Which solvable potential comes closest to a shifted logarithmic potential in two dimensions?

In the continuum in two dimensions, H = −∇² + V(r) (ħ = 1, mass ½), with V(r) = 0.5 ln(1 + r). With n radial nodes, bound the levels (n = 0, |m| = 1), (n = 1, m = 0), (n = 1, |m| = 1) and (n = 2, m = 0) by pointwise comparison with solvable potentials. Errors, in brackets, are relative to the kinetic energy.

Bounds are rounded outwards (lower ones down, upper ones up). Errors and the gap come from the printed numbers.

Let U be V plus the centrifugal term. If U − W ≥ c everywhere, min–max puts each level above c plus W's level, and U − W ≤ c puts it below. Each c is proved in interval arithmetic, for rounded parameters. Only some of the forms tried are listed. On each side the last is the best, leaving aside any that barely improves on a simpler one. Errors are measured from the middle of the node count's interval.

For n = 0, |m| = 1, U = 0.5 ln(1 + r) + 0.75/r², and a validated node count gives 0.99679 < E < 0.99680, with a kinetic energy near 0.196.
- The Coulomb form, W = s(s − 1)/r² − b/r, has the level −b²/(2n + 2s)². With s = 1.5 and b = 1.31: W = 0.75/r² − 1.31/r and U − W ≥ 1.126, tightest at r ≈ 3.4. Adding −(1.31/3)² ≈ −0.1907 gives E ≥ 0.935 (32%).
- The Pöschl–Teller form, W = α²s(s − 1)/sinh²(αr) − α²b(b + 1) sech²(αr), has the level −α²(b − s − 2n)² if b > s + 2n. With α = 0.21, s = 1.34 and b = 3.3: W = 0.02009196/sinh²(0.21r) − 0.625779 sech²(0.21r) and U − W ≥ 1.1561, tightest at r ≈ 1.9 and 5.2. Adding −(0.21·1.96)² ≈ −0.1694 gives E ≥ 0.986 (5.5%).
- From below, the search found no gain from moving s away from 1.5 in the Coulomb form.
- The oscillator form, W = s(s − 1)/r² + b²r², has the level b(4n + 2s + 1). With s = 1.5 and b = 0.101: W = 0.75/r² + 0.010201r² and U − W ≤ 0.6459, tightest at r ≈ 4.5. Adding 0.101·4 ≈ 0.4040 gives E ≤ 1.050 (27%).
- The trigonometric Rosen–Morse form, W = s(s − 1)α²/sin²(αr) − bα cot(αr), has the level −b²/(2n + 2s)² + α²(n + s)² inside a wall at π/α. With α = 0.21, s = 1.94 and b = 1.62: W = 0.08042076/sin²(0.21r) − 0.3402 cot(0.21r) and U − W ≤ 1.01514, tightest at r ≈ 2.1 and 5.6. Adding 0.4074² − (1.62/3.88)² ≈ −0.00835 gives E ≤ 1.0068 (5.1%).
- From above, the search found no gain from moving s away from 1.5 in the oscillator form.
The gap is 11%. This is how far the two best curves lie from U:
r | 1.3 | 2.5 | 4 | 6.1 | 8.5
probability inside r | 2% | 16% | 49% | 85% | 98%
Pöschl–Teller, below | 0.0225 | 0.0044 | 0.0043 | 0.0033 | 0.0442
trigonometric Rosen–Morse, above | 0.0461 | 0.0015 | 0.0036 | 0.0011 | 0.0373

For n = 1, m = 0, U = 0.5 ln(1 + r) − 0.25/r², and a validated node count gives 1.1228 < E < 1.1229, with a kinetic energy near 0.203.
- Pöschl–Teller, with α = 0.28, s = 0.5 and b = 3.32: W = −0.0196/sinh²(0.28r) − 1.12444416 sech²(0.28r) and U − W ≥ 1.1145, tightest at r ≈ 0 and 6.2. Adding −(0.28·0.82)² ≈ −0.0527 gives E ≥ 1.061 (30%).
- Oscillator, with s = 0.5 and b = 0.072: W = −0.25/r² + 0.005184r² and U − W ≤ 0.7885, tightest at r ≈ 6.5. Adding 0.072·6 ≈ 0.4320 gives E ≤ 1.221 (48%).
- Trigonometric Rosen–Morse, with α = 0.21, s = 1.21 and b = 1.23: W = 0.01120581/sin²(0.21r) − 0.2583 cot(0.21r) and U − W ≤ 1.0552, tightest at r ≈ 1.0 and 8.1. Adding 0.4641² − (1.23/4.42)² ≈ 0.1379 gives E ≤ 1.194 (35%).

For n = 1, |m| = 1, U = 0.5 ln(1 + r) + 0.75/r², and a validated node count gives 1.2603 < E < 1.2604, with a kinetic energy near 0.215.
- Coulomb, with s = 1.5 and b = 2.3: W = 0.75/r² − 2.3/r and U − W ≥ 1.354, tightest at r ≈ 5.4. Adding −(2.3/5)² ≈ −0.2116 gives E ≥ 1.142 (55%).
- Pöschl–Teller, with α = 0.14, s = 1.27 and b = 5.82: W = 0.00672084/sinh²(0.14r) − 0.77797104 sech²(0.14r) and U − W ≥ 1.3719, tightest at r ≈ 1.9 and 9.4. Adding −(0.14·2.55)² ≈ −0.1274 gives E ≥ 1.244 (7.6%).
- Oscillator, with s = 1.5 and b = 0.0567: W = 0.75/r² + 0.00321489r² and U − W ≤ 0.8936, tightest at r ≈ 8.3. Adding 0.0567·8 ≈ 0.4536 gives E ≤ 1.348 (41%).
- Trigonometric Rosen–Morse, with α = 0.14, s = 2.18 and b = 2.32: W = 0.05041904/sin²(0.14r) − 0.3248 cot(0.14r) and U − W ≤ 1.2106, tightest at r ≈ 2.3 and 9.9. Adding 0.4452² − (2.32/6.36)² ≈ 0.0651 gives E ≤ 1.276 (7.3%).

For n = 2, m = 0, U = 0.5 ln(1 + r) − 0.25/r², and a validated node count gives 1.3409 < E < 1.3410, with a kinetic energy near 0.218.
- Pöschl–Teller, with α = 0.19, s = 0.5 and b = 5.55: W = −0.009025/sinh²(0.19r) − 1.31232525 sech²(0.19r) and U − W ≥ 1.3085, tightest at r ≈ 0 and 9.5. Adding −(0.19·1.05)² ≈ −0.0398 gives E ≥ 1.268 (33%).
- Oscillator, with s = 0.5 and b = 0.0459: W = −0.25/r² + 0.00210681r² and U − W ≤ 0.989, tightest at r ≈ 10. Adding 0.0459·10 ≈ 0.4590 gives E ≤ 1.448 (49%).
- Trigonometric Rosen–Morse, with α = 0.14, s = 1.5 and b = 1.86: W = 0.0147/sin²(0.14r) − 0.2604 cot(0.14r) and U − W ≤ 1.2376, tightest at r ≈ 1.3 and 12. Adding 0.49² − (1.86/7)² ≈ 0.1695 gives E ≤ 1.408 (31%).

By these comparisons, the step from (n = 0, |m| = 1) up to (n = 1, m = 0) is between 0.05 and 0.21, which proves their order.